Blume–Capel model on the rock-salt lattice, with J₁, h and D

The infinite rock-salt lattice consists of the integer points (x, y, z), of type A where x + y + z is even and B where it is odd, with metric R² = x² + y² + z². Each site has a spin S = 0 or ±1, and H = Σ J SᵢSⱼ + Σ D Sᵢ² − Σ h Sᵢ, counting each pair once, with couplings labelled by symmetry class.

class | R² | example | pairs per site
1 | 1 | (0,0,0) to (1,0,0), A–B | 3

Bound the ground-state energy per site, E₀, for (J₁, h, D) = (−3, 1, 2), (3, 16, 3) and (1, 2, 1).

With spatial averages M = ⟨S⟩, Q = ⟨S²⟩ and C = ⟨SᵢSⱼ⟩, the energy per site is E = 3J₁C₁ − (1/2)hM_A − (1/2)hM_B + (1/2)DQ_A + (1/2)DQ_B. An inequality that holds in every state of a small cluster can be averaged over all the cluster's symmetry images. That makes it a linear constraint on these moments in any configuration, periodic or not. Below, a, b, c, … are the values on a cluster's sites, in order, and brackets give the classes of their pairs. Each step adds a constraint that the last optimum violates, and minimizes E again. The steps were picked from a wider search, with the final certificate known.

For (−3, 1, 2), E = −(1/2)M_A − (1/2)M_B + Q_A + Q_B − 9C₁. Term by term, E ≥ −10 at the moments (M_A, M_B, Q_A, Q_B, C₁) = (1, 1, 0, 0, 1).
On the site a (0,0,0) [type A], the integer N = a has ⟨N⟩ = M_A and ⟨N²⟩ = Q_A, so N(N−1) ≥ 0 gives L₁ = −M_A + Q_A ≥ 0. It was −1 at the last optimum; now linear programming gives E ≥ −19/2 at (0, 1, 0, 0, 1).
On (1,0,0) [type B], (a)(a−1) ≥ 0 gives L₂ = −M_B + Q_B ≥ 0. It was −1; now E ≥ −9 at (0, 0, 0, 0, 1).
On (0,0,0), (1,0,0) [types AB; in class 1], (a−b)(a−b−1) ≥ 0 gives L₃ = −M_A + M_B + Q_A + Q_B − 2C₁ ≥ 0. It was −2; now E ≥ −17/2 at (0, 1, 0, 1, 1).
On the sites of L₃, (a−b)(a−b+1) ≥ 0 gives L₄ = M_A − M_B + Q_A + Q_B − 2C₁ ≥ 0. It was −2; now E ≥ −8 at (1, 1, 1, 1, 1).
The certificate is E + 8 = (1/2)L₁ + (1/2)L₂ + (1/4)L₃ + (1/4)L₄ + 8(1 − C₁), in which no term is negative. From above, a search of periodic cells suggests S = +1 everywhere. Per cell SᵢSⱼ sums to 6 over 6 pairs, which matches the optimum, so E₀ = −8.
Relative to the ordering energy (a uniformly random configuration’s energy minus this one’s), 4/3 + 8 = 28/3, the gap went 21%, 16%, 11%, 5.4%, 0, and dropping one constraint reopens it to 5.4% (L₃) or 5.4% (L₄). Dropping just L₁ or L₂ costs nothing. For general couplings the multipliers are h/2 on L₁, h/2 on L₂, (D − h)/4 on L₃, (D − h)/4 on L₄ and h − 3J₁ − D on (1 − C₁). Varying h alone, the proof holds for 0 ≤ h ≤ 2.

For (3, 16, 3), E = −8M_A − 8M_B + (3/2)Q_A + (3/2)Q_B + 9C₁. With L₁ to L₄, E ≥ −22 at (1, 1, 1, 1, −1).
On the sites of L₃, (a+b−1)(a+b−2) ≥ 0 gives L₅ = 2 − 3M_A − 3M_B + Q_A + Q_B + 2C₁ ≥ 0. It was −4; now E ≥ −34/3 at (1, −1/3, 1, 1, −1).
On the sites of L₃, (a+b)(a+b−1) ≥ 0 gives L₆ = −M_A − M_B + Q_A + Q_B + 2C₁ ≥ 0. It was −2/3; now E ≥ −19/2 at (1, 0, 1, 1, −1/2).
On the sites of L₃, −a − b + ab ≥ −1 in all 3² states, so L₇ = 1 − M_A − M_B + C₁ ≥ 0. It was −1/2; now E ≥ −13/2 at (1, 0, 1, 0, 0).
The certificate is E + 13/2 = (1/4)L₁ + (1/4)L₂ + (5/4)L₆ + (13/2)L₇. Take S = 0 on type A and S = +1 on type B. Per cell SᵢSⱼ sums to 0 over 6 pairs, and the moments are (0, 1, 0, 1, 0), so E₀ = −13/2.
Relative to the ordering energy, 2 + 13/2 = 17/2, the gap went 182%, 57%, 35%, 0, and dropping one constraint reopens it to 29% (L₆) or 35% (L₇). Dropping just L₁ or L₂ costs nothing.

For (1, 2, 1), E = −M_A − M_B + (1/2)Q_A + (1/2)Q_B + 3C₁. With L₁ to L₇, E ≥ −2 at (1, −1, 1, 1, −1).
The certificate is E + 2 = L₆ + (1/2)(1 − Q_A) + (1/2)(1 − Q_B) + (1 + C₁). Take S = −1 on type A and S = +1 on type B. Per cell SᵢSⱼ sums to −6 over 6 pairs, and the moments are (−1, 1, 1, 1, −1), so E₀ = −2.
Relative to the ordering energy, 2/3 + 2 = 8/3, dropping one constraint reopens the gap to 38% (L₆).

The searches whose results were kept took 0.2 s.